Bounds on the spread of a π₁ hole in 2-chloropyridine

2-Chloropyridine, C₅H₄ClN, is the planar ring N–C(Cl)–CH–CH–CH–CH, numbered 1 to 6 in that order, with Cl7 on C2. The ring atoms lie on a circle in the yz plane, with z pointing from its centre to N1 and numbers increasing from +z towards +y, and outside bonds are radial. It has N1–C2 = 1.31, C2–C3 = 1.40, C3–C4 = 1.40, C4–C5 = 1.40, C5–C6 = 1.40, C6–N1 = 1.33, C2–Cl7 = 1.75 and C–H = 1.09 Å. Ĥ is the Coulomb Hamiltonian of 8 π electrons (50 more are frozen) in 7 orbitals: π₁² π₂² π₃² π₄² of Hartree–Fock (RHF) in cc-pVDZ, and the 3 virtual π combinations closest to the STO-3G space. Its rounded integrals define a finite-basis problem, not the continuum one. Energies are in eV, with totals counted from E(RHF) = −705.633 Eh. The Fock levels are π₁ −15.70 (27% on C2), π₂ −12.96 (70% on Cl7), π₃ −10.72 (34% on C4), π₄ −9.48 (25% on C5), π₅ 5.40 (36% on C4), π₆ 5.62 and π₇ 11.73 (18% each on C4 and C5). Percentages are uncertified weights of orbitals on atoms and, below, of vectors in excitations i → a of the RHF determinant (only the largest are listed).

ψ is the lowest of 490 ¹A′ states (in Cs). An electron is suddenly removed from π₁. Bound the probability F(t) that the ion is left less than t above ψ, from k Lanczos steps on the normalized hole state. Their diagonal and off-diagonal elements a_k and b_k are fixed by its first 2k energy moments (ψ comes from an untimed, verified diagonalization). Bounds are rounded outwards. Widths are taken from the printed bounds; other table entries, intermediate steps and diagnostics use unrounded values.

The π₁ spin orbital has occupation 0.9841, and its hole spreads over 784 ²A″ states with mean a₁ = 16.059, against Koopmans' 15.70. The variance, b₁² = 3.146², is 18% π₃ π₄ → π₆, 17% π₃² → π₅ and 12% π₁ π₃ → π₅. By Cantelli, F(12) ≤ 3.146²/(3.146² + 4.059²) ≈ 0.376 and F(24) ≥ 7.941²/(3.146² + 7.941²) ≈ 0.864.

With a₂ = 22.859 and b₂ = 6.457, the orthonormal polynomials at t = 18 are p₁ = 1.941/3.146 = 0.6170 and p₂ = (−4.859×0.6170 − 3.146)/6.457 = −0.9515. So a line at 18 can hold at most 1/(1 + 0.6170² + 0.9515²) ≈ 0.438. It does so when the Lanczos matrix is extended to 3×3 with the diagonal element 18 − 6.457×0.6170/(−0.9515) ≈ 22.2, which gives the rounded weights 0.5327 at 13.7, 0.4374 at 18 and 0.0299 at 29.4. By the Chebyshev–Markov–Stieltjes inequalities, its weight below t, without and with that line, encloses the true one: F(18) is in [0.532, 0.971]. No gap is needed.

The chain goes on with (a, b) = (32.3, 8.1), (35.7, 13.0), …, and 32 steps take 15 ms. The table bounds F(t), and its last row the most that any cell of a fine partition of the energy axis can hold:
t | k = 1 | k = 2 | k = 4 | k = 8 | k = 16 | k = 32
12 | [0, 0.376] | [0, 0.182] | [0, 0.026] | [0, 0.006] | [0, 0.005] | [0, 0.001]
14 | [0, 0.701] | [0, 0.627] | [0, 0.514] | [0, 0.449] | [0.001, 0.292] | [0.009, 0.011]
15 | [0, 0.899] | [0, 0.894] | [0.215, 0.796] | [0.384, 0.761] | [0.574, 0.733] | [0.710, 0.713]
16 | [0, 1] | [0.123, 0.944] | [0.532, 0.819] | [0.602, 0.785] | [0.687, 0.741] | [0.711, 0.714]
17 | [0.082, 1] | [0.358, 0.960] | [0.632, 0.847] | [0.664, 0.814] | [0.706, 0.760] | [0.711, 0.739]
18 | [0.275, 1] | [0.532, 0.971] | [0.676, 0.886] | [0.695, 0.854] | [0.714, 0.809] | [0.727, 0.783]
20 | [0.610, 1] | [0.713, 0.988] | [0.729, 0.979] | [0.746, 0.966] | [0.781, 0.943] | [0.804, 0.922]
24 | [0.864, 1] | [0.864, 1] | [0.927, 0.997] | [0.943, 0.994] | [0.956, 0.991] | [0.966, 0.989]
any one line | ≤ 1 | ≤ 0.92 | ≤ 0.77 | ≤ 0.72 | ≤ 0.71 | ≤ 0.71

Diagonalization (uncertified) finds the main lines 0.70 at 14.34 (67% π₁ hole), 0.030 at 17.64 (35% π₃ π₄ → π₅), 0.071 at 18.93 (16% π₃² → π₅) and 0.071 at 20.47 (13% π₃ π₄ → π₇). The widest interval left, at t = 20, is 0.47 eV from the line at 20.47. By k = 32, at least 29% of the π₁ hole is provably outside its strongest line.

For each hole, the same bounds on F at a window's two ends bound the weight in it:
hole | occupation | a₁ | b₁ | k | heaviest Ritz line | window | weight in it
π₁ | 0.984 | 16.06 | 3.15 | 32 | 0.702 at 14.34 | 12 to 16 | [0.711, 0.714]
π₂ | 0.993 | 13.07 | 2.43 | 32 | 0.899 at 12.46 | 10 to 14 | [0.898, 0.900]
π₃ | 0.961 | 11.48 | 3.23 | 32 | 0.927 at 10.64 | 9 to 13 | [0.928, 0.929]
π₄ | 0.963 | 10.16 | 2.82 | 32 | 0.953 at 9.58 | 8 to 12 | [0.954, 0.955]